A ground-state bootstrap for a spin-½ chain with XX, XZ and YY terms

Each site n ∈ ℤ has a spin ½, with Pauli matrices Xₙ, Yₙ, Zₙ, and

H = Σₙ [−XₙXₙ₊₁ − XₙZₙ₊₁ + 0.5 YₙYₙ₊₁].

Without a trial state, bound ⟨XₙZₙ₊₁⟩ and the energy per site, e, in every translation-invariant ground state.

Bounds are rounded outwards (lower ones down, upper ones up). Widths and percentages come from the printed bounds.

A ground state is stationary and no local operator A can lower its energy, so ⟨[H, A]⟩ = 0 and ⟨A†[H, A]⟩ ≥ 0. Here

[H, Xₙ] = 2i(−Xₙ₋₁Yₙ − 0.5Yₙ₋₁Zₙ − 0.5ZₙYₙ₊₁),
[H, Yₙ] = 2i(Xₙ₋₁Xₙ − Xₙ₋₁Zₙ − ZₙXₙ₊₁ − ZₙZₙ₊₁),
[H, Zₙ] = 2i(Xₙ₋₁Yₙ + 0.5Yₙ₋₁Xₙ + 0.5XₙYₙ₊₁ + YₙXₙ₊₁ + YₙZₙ₊₁).

A semidefinite program over locally translation-invariant density matrices on three spins gives only ⟨XₙZₙ₊₁⟩ ≥ −0.708. Each line adds one equation, or the real part of one inequality, rescaled and with its strings translated to the origin. It was picked for its gain and brevity, from up to 12 violated ones tried at that step. Its value at the previous optimum and the program's new bound follow. Any last steps that gained almost nothing are left out.
- A = 2Y₂ − 2iX₁X₂ + iX₁Z₂: ⟨12X₁X₂ + 20X₁Z₂ − 5Y₁Y₂ + 2Z₁X₂ + 2Z₁Z₂ − 4X₁X₃ − 4X₁Z₃⟩ ≥ 12 (was −14.87), and now ⟨XₙZₙ₊₁⟩ ≥ 0.044.

Starting afresh from e ≤ 1.390:
- A = X₂ − Z₂ + iX₁Y₂: ⟨5X₁X₂ + 6X₁Z₂ − 3Y₁Y₂ + 2Z₁X₂ − 2X₁X₃ − 2X₁Z₃⟩ ≥ 4 (was −10.40), and now e ≤ −0.259.
- A = 2X₁ − iY₁X₂ + 2iZ₁Y₂: ⟨10X₁X₂ + 7X₁Z₂ − 9Y₁Y₂ − 2Z₁X₂ + 4X₁X₃ + 4X₁Z₃ − 4Y₁Y₃⟩ ≥ 4 (was −4.31), and now e ≤ −0.475.
- A = Y₁ − 2iY₁Y₂ + 2iZ₁Z₂: ⟨8X₁X₂ + 10X₁Z₂ − 2Y₁Y₂ − Z₁X₂ − Z₁Z₂ + 8X₁X₃ + 2X₁Z₃⟩ ≥ 2 (was −1.00), and now e ≤ −0.509.
The short conditions tried left ⟨XₙZₙ₊₁⟩ ≤ 0.708 almost or wholly unchanged.

The state may be averaged over complex conjugation and over the Pauli strings that commute with H, which settles many equations. With the remaining ones that fit the window (for single strings A within it), and the inequalities of all A on k adjacent spins, the bounds are as follows. Widths are those of e, relative to the estimate |e| ≈ 1.23963 from the trial state below.

spins | k | equations | ⟨XₙZₙ₊₁⟩ | e | width / |e| | time
3 | 2 | 1 | 0.167 to 0.698 | −1.281 to −0.869 | 33% | 0.08 s
4 | 3 | 14 | 0.256 to 0.554 | −1.281 to −1.148 | 11% | 0.3 s
5 | 3 | 40 | 0.292 to 0.527 | −1.261 to −1.178 | 6.7% | 0.6 s
6 | 3 | 200 | 0.292 to 0.510 | −1.261 to −1.188 | 5.9% | 9 s

A matrix-product state of bond dimension 32 has ⟨XₙZₙ₊₁⟩ = 0.3802 and proves e ≤ −1.23963. On six spins:

conditions | ⟨XₙZₙ₊₁⟩
equations only | −0.601 to 0.594
equations, k = 1 | −0.316 to 0.594
equations, k = 2 | 0.269 to 0.590
equations, k = 3 | 0.292 to 0.510
e ≤ −1.23963 only | 0.315 to 0.486
equations, k = 3, e ≤ −1.23963 | 0.338 to 0.456

The interval from commutators, of width 0.218, is 1.3 times wider than the one from the trial energy, of width 0.171. On six spins positivity alone gives e ≥ −1.261, and commutators add nothing to these digits. Without a trial state, the best bounds are 0.292 ≤ ⟨XₙZₙ₊₁⟩ ≤ 0.510 and −1.261 ≤ e ≤ −1.188. They come from the first table's row for six spins. The programs' certificates are not printed.